Relaxation rate of a facilitated spin chain

In equilibrium the sites of an infinite chain independently hold 0 or 1, with probabilities 1/4 and 3/4. Site i is redrawn at rate 1 if at least one of the sets {i + 1, i + 3} and {i − 1, i + 1, i + 2} holds only 1's, and is frozen otherwise. Bound the generator's gap Δ.

All bounds are rounded outwards (lower ones down, upper ones up). The percentage width comes from the printed bounds, as does the percentage after “at least”, which is rounded down.

Minus the generator is H = Σhᵢ, where hᵢ = g(1 − average over site i), and the rate g depends on the context, which is written with a dot for that site. A site with 111 on its right is always mobile, so that string can spread to free any site, and only constants are invariant.

On 2 free sites (in parentheses) between fixed ones, the nonzero blocks of H are
0(00,01)101 (and 6 more with this spectrum): [[3,−3], [−1,1]]/4, eigenvalues 0, 1
0(00,01,10,11)111 (and 2 more with this spectrum): [[3,−3,0,0], [−1,4,0,−3], [0,0,3,−3], [0,−1,−1,2]]/4, eigenvalues 0, 1/2, 1, 3/2
0(01,10,11)110 (and 1 more with this spectrum): [[3,0,−3], [0,3,−3], [−1,−1,2]]/4, eigenvalues 0, 3/4, 5/4

On 3 free sites, the slowest blocks of H are
0(000,001,010,011,100,101,110,111)111 (and 1 more with this spectrum): [[3,−3,0,0,0,0,0,0], [−1,4,0,−3,0,0,0,0], [0,0,6,−3,0,0,−3,0], [0,−1,−1,5,0,0,0,−3], [0,0,0,0,3,−3,0,0], [0,0,0,0,−1,4,0,−3], [0,0,−1,0,0,0,4,−3], [0,0,0,−1,0,−1,−1,3]]/4, characteristic polynomial x(2x − 1)(x − 1)²(2x − 3)²(4x² − 10x + 3), eigenvalues 0, (5 − √13)/4, 1/2, 1 (×2), 3/2 (×2), …
0(010,011,100,101,110,111)101 (and 1 more with this spectrum): [[6,−3,0,0,−3,0], [−1,4,0,0,0,−3], [0,0,3,−3,0,0], [0,0,−1,4,0,−3], [−1,0,0,0,4,−3], [0,−1,0,−1,−1,3]]/4, characteristic polynomial x(x − 1)²(2x − 3)(16x² − 40x + 15), eigenvalues 0, (5 − √10)/4, 1 (×2), 3/2, (5 + √10)/4
1(001,011,101,111)010 (and 1 more with this spectrum): [[3,−3,0,0], [−1,4,0,−3], [0,0,3,−3], [0,−1,−1,2]]/4, eigenvalues 0, 1/2, 1, 3/2

Upper bounds. A test function Σₓe^(ikx)uₓ gives Δ ≤ f/S, its Dirichlet form over its variance, per site. Below, [w] is 1 where the string w occurs and 0 elsewhere. For u = [000000] at k = 0, f sums probability × rate × |change|² over one direction of each move that contributes: 00000(1→0)101 27/262144 × 1/4 × 1; 00000(1→0)111 81/262144 × 1/4 × 1. S is the Fourier sum of the covariances at all distances, and both come from unrounded values. The best few distinct bounds from each length of string, with k the best multiple of π/2 or π/3 for each u:
u | mean | covariance at distance 0, 1, … | k | S | f | Δ ≤
[0] | 1/4 | 3/16 | 0 | 3/16 | 513/4096 | 171/256
[00] | 1/16 | 15/256, 3/256 | 0 | 21/256 | 27/1024 | 9/28
[10] | 3/16 | 39/256, −9/256 | π | 57/256 | 405/4096 | 135/304
[000] | 1/64 | 63/4096, 15/4096, 3/4096 | 0 | 99/4096 | 27/4096 | 3/11
[100] | 3/64 | 183/4096, −9/4096, −9/4096 | π/2 | 201/4096 | 81/4096 | 27/67
[0000] | 1/256 | 255/65536, 63/65536, 15/65536, 3/65536 | 0 | 417/65536 | 27/16384 | 36/139
[00000] | 1/1024 | 0.000976, 0.000243, 0.0000601, 0.0000143, … | 0 | 1695/1048576 | 27/65536 | 144/565
[000000] | 1/4096 | 0.000244, 0.0000610, 0.0000152, 3.76×10⁻⁶, … | 0 | 6813/16777216 | 27/262144 | 192/757
Optimizing u on 2, 3, 7, 9 sites (2, 4, 64, 256 parameters, 0.2 s) gives Δ ≤ 0.320, 0.242, 0.133, 0.117 at k = 0.

Lower bounds. Let εₘ be the least nonzero level of m consecutive terms with the worst fixed boundary. Terms more than 3 apart commute, so their products are ≥ 0, and ‖h‖ ≤ 1. Squaring the block and adding its translates, as Knabe did, then gives Δ ≥ (mεₘ − 3²)/(m − 3), which no length below makes positive. More flexibly, a semidefinite program makes Σᵢⱼhᵢhⱼ/(m − |i − j|) − γΣhᵢ/m + Y⊗1 − 1⊗Y ≥ 0 on the block, where Y acts on the excited states of m − 1 terms, within each class of strings that they connect. Over all translates Y cancels and only distant products are missing, so H² ≥ γH and Δ ≥ γ.
m | largest matrix | εₘ ≥ | that boundary | unknowns in Y | γ | seconds
4 | 16 | 0.2575 | 0…111 | 144 | fails (≈ −0.11) | 0.09
5 | 32 | 0.2000 | 0…111 | 630 | 0.0225 | 0.4
6 | 64 | 0.1659 | 0…111 | 2654 | 0.0405 | 5
7 | 128 | 0.1458 | 0…111 | – | not run | 0.09
8 | 256 | 0.1329 | 0…111 | – | not run | 0.2

What mattered at m = 5. Each version of that inequality is limited by a worst block state (uncertified), whose products at distance 0, 1, … add up to about the best γ, in units of its energy. With Y = 0 it has 25, 34, 5, 18, 18% of its energy on successive terms, whereas Y forces equal shares.
version | % of its energy in the leading contexts | products by distance | γ
Y = 0 | 0·111: 62, 1·111: 29, 0·101: 9, the rest: <1 | 1.000, −0.478, 0.062, −0.990, 0.039 | none
no products beyond distance 3 | 0·111: 57, 1·111: 22, 0·101: 8, 1·101: 7, the rest: 6 | 1.000, −0.627, 0.061, −0.527 | none
full | 0·111: 62, 1·111: 16, 0·101: 11, 1·101: 7, the rest: 4 | 1.0000, −0.5486, 0.0635, −0.5314, 0.0390 | 0.0225

So 0.0405 ≤ Δ ≤ 0.117, a width of 65% of the upper bound. The level ε₈ exceeds Δ by at least 13%.